A donor in a parabolic well and a parallel magnetic field

The confinement has ω_x = 1, and B = 2 lies along z. In effective atomic units and without spin, H = ½(p + A)² + ½x² − 1/r, with A = (0, 2x, 0). Enclose E, the lowest level with odd parity under (x, y) → (−x, −y) and even parity under z → −z, in the 3D continuum.

Bounds, including intermediate ones, are rounded outwards (lower ones down, upper ones up). Gaps and percentages come from the printed numbers.

Expanded, H = H₀ − 1/r with H₀ = ½p² + 2.5x² + 2x p_y. Its normal modes have Ω⁴ − 5Ω² = 0, or Ω = 0 and 2.236, and motion along z is free. So its spectrum in the sector starts at E₀ ≈ 1.118.

By the diamagnetic inequality, 0.345(p + A)² − 1/r ≥ −0.5/0.69. The rest of H is at least 0.4166, so E ≥ −0.3081. Giving 0.095p² to the attraction puts its level n = 2 at −0.125/0.19. Then H₀ − 0.095p² has Ω⁴ − 4.05Ω² = 0, or Ω = 0 and 2.0125, so it's at least 1.0062. Together, E ≥ 0.3483. From above, the trial function r e^(−λr) with nℓ, m = 2p, −1 has ⟨H⟩ = 0.5λ² − 0.5λ − 1 + 7.5/λ², and λ = 2.1 gives E ≤ 1.8557.

To prove E ≥ ε, show that H − ε has no negative eigenvalue. For a share t of the kinetic energy, write H − ε = [t(p² + λ²)/2 − 1/r] + W. The bracket is diagonal in the Sturmians, which are Coulomb functions with the common exponent λ and ⟨1/r⟩ = 1. Its entries are tλn − 1, with n = radial nodes + ℓ + 1, so only the first few are negative. If W ≥ 0, then W ≥ WP(PWP)⁻¹PW for any projector P (Aronszajn), and with P on a few Sturmians that leaves a finite matrix.

Now P takes all Sturmians with n ≤ N. The upper bound is Rayleigh–Ritz's in the same shells, with its own λ, and both are checked in interval arithmetic.
N | functions | λ | t | lower | upper | gap/binding | seconds, given λ
2 | 2 | 2.2 | 0.2 | 0.51 | 1.50 | 2.2 | 0.03
3 | 4 | 2.1 | 0.2 | 0.55 | 1.24 | 1.6 | 0.03
4 | 10 | 2.1 | 0.19 | 0.586 | 0.92 | 0.76 | 0.02
6 | 28 | 2.1 | 0.18 | 0.610 | 0.754 | 0.33 | 0.03
8 | 60 | 2.1 | 0.173 | 0.631 | 0.704 | 0.17 | 0.07
11 | 140 | 2.1 | 0.167 | 0.651 | 0.685 | 0.077 | 0.2
15 | 336 | 3 | 0.088 | 0.6675 | 0.6774 | 0.022 | 0.6
17 | 480 | 4 | 0.052 | 0.6724 | 0.6767 | 0.0097 | 1
With E₀ ≈ 1.11803, the binding energy obeys 0.4413 ≤ E₀ − E ≤ 0.4457, and relative gaps use its lower end. The earlier lower bounds fall short of the best upper one by 223% (diamagnetic inequality) and 74% (shared kinetic energy).

Keeping only the lowest angular momenta, at N = 11 and the same λ, with t searched afresh:
max ℓ | its weight in ψ at N = 17 (uncertified) | lower | upper
1 | 0.8220 | 0.56 | 1.11
3 | 0.1379 | 0.615 | 0.81
5 | 0.0299 | 0.636 | 0.726
7 | 0.0074 | 0.649 | 0.696

The best Ritz function's moments (uncertified), with the first trial's in brackets, are ⟨1/r⟩ ≈ 0.687 (1.05), ⟨x²⟩ ≈ 0.402 (0.680), ⟨y²⟩ ≈ 1.81 (0.680), ⟨z²⟩ ≈ 1.43 (0.340) and ⟨L_z⟩ ≈ −0.189 (−1.00).

Other levels, bounded the same way:
sector | level | lower | upper | level − E ≥ | ≤
even m, even in z | 1 | 0.11954 | 0.11983 | −0.55716 | −0.55257

Varying a factor on the confining frequencies:
factor | E₀ | binding at least | at most
0.3 | 1.011 | 0.573 | 0.596
0.7 | 1.059 | 0.4983 | 0.5037
1 | 1.118 | 0.4413 | 0.4457